Three proposed lower bounds for three attracting masses, 2, 3 and 9

In the 3D continuum (ħ = 1), three particles with masses 2, 3 and 9 have
H = p₁²/4 + p₂²/6 + p₃²/18 − 3/r₁₂ − 2/r₁₃ − 5/r₂₃.
E is the bottom of the spectrum at zero total momentum.
Test these claims.
(a) Give the pairs 5/14, 11/14 and 6/7 of their own relative kinetic energy, which divides their ground states by those numbers: E ≥ −5.4/(5/14) − (36/11)/(11/14) − (225/8)/(6/7).
(b) With reduced masses 1.2, 18/11 and 9/4, no pair can lie below its own ground state, so E ≥ −5.4 − 36/11 − 225/8.
(c) E is concave in the inverse masses and couplings, so they may be replaced by their means, 17/54 and 10/3. Hall and Post's bound then gives E ≥ −(9/8)·(10/3)²/(17/54).

Final and intermediate bounds are rounded outwards (lower ones down, upper ones up) unless marked otherwise, with their coefficients rounded in the safe direction. Gaps come from the printed bounds.

1. A trial state. Any state's mean energy bounds E from above. Put r₁₂ = x + y, r₁₃ = x + z, r₂₃ = y + z, with volume r₁₂r₁₃r₂₃ dx dy dz. For the weight exp(−αx − βy − γz), let Π = αβγ. In units of 1/Π³, the overlap (the integral of 1) is 2(α + β + γ)(αβ + αγ + βγ) − 4Π, and the integral of 1/r₁₂ is 2α²β² + (α + β + γ)Π. By parts, ψ = e^(−F) has ⟨p²⟩ = ⟨∇²F⟩/2. Take ψ = exp(−r₁₂ − 3r₁₃/2 − 7r₂₃/2).
ψ² has (α, β, γ) = (5, 9, 10), Π = 450 and overlap 2·24·185 − 4·450 = 7080. 1/r₁₂ gives 2·45² + 10800 = 14850, 1/r₁₃ gives 2·50² + 10800 = 15800 and 1/r₂₃ gives 2·90² + 10800 = 27000.
Then p₁² gives 14850 + (3/2)·15800 = 38550, p₂² gives 14850 + (7/2)·27000 = 109350 and p₃² gives (3/2)·15800 + (7/2)·27000 = 118200. The kinetic energy is (1/4)·38550 + (1/6)·109350 + (1/18)·118200 = 206575/6 and the net attraction is 3·14850 + 2·15800 + 5·27000 = 211150.
Multiplying the exponents by λ gives ⟨H⟩ ≤ 4.8629λ² − 29.823λ. At λ ≈ 3.066, E ≤ −29.823²/(4·4.8629) ≤ −45.72.

2. A bound that holds. Each of these momenta is conjugate to its pair's separation, and is squared using p₁ + p₂ + p₃ = 0:
k₁₂ = 0.8p₁ − p₂/5, k₁₂² = 0.8p₁² + p₂²/5 − 0.16p₃²
k₁₃ = 0.9p₁ − p₃/10, k₁₃² = 0.9p₁² − 0.09p₂² + p₃²/10
k₂₃ = 5p₂/8 − 3p₃/8, k₂₃² = −15p₁²/64 + 5p₂²/8 + 3p₃²/8
The kinetic energy is at least 0.229k₁₂² + 0.129k₁₃² + 0.211k₂₃², term by term:
p₁²: 0.8·0.229 + 0.9·0.129 − (15/64)·0.211 ≤ 1/4
p₂²: 0.2·0.229 − 0.09·0.129 + (5/8)·0.211 ≤ 1/6
p₃²: −0.16·0.229 + 0.1·0.129 + (3/8)·0.211 ≤ 1/18
As ak² − g/r ≥ −g²/(4a), E ≥ −(9/0.229 + 4/0.129 + 25/0.211)/4 ≥ −47.20.

3. The claims.
(a) comes to −52.10 (rounded down), and is sound. At zero total momentum the pairs' kinetic energies add up to the total with the weights (mᵢ + mⱼ)/14, which are 5/14, 11/14 and 6/7.
(b) comes to −36.80 (rounded down), and is false: the trial state lies at least 8.92 below it. At zero total momentum the pairs' kinetic energies add up to the total only with the weights (mᵢ + mⱼ)/14, which are 5/14, 11/14 and 6/7.
(c) comes to −39.71 (rounded down), and is false: the trial state lies at least 6.01 below it. Concavity runs the other way: the symmetric system is the mean of the six relabellings of this one, so its energy is at least E.

Result: −47.20 ≤ E ≤ −45.72. Relative to the trial state's total binding, 45.72, the gaps are 3.2% (shared kinetic energy) and 14.0% (claim (a)).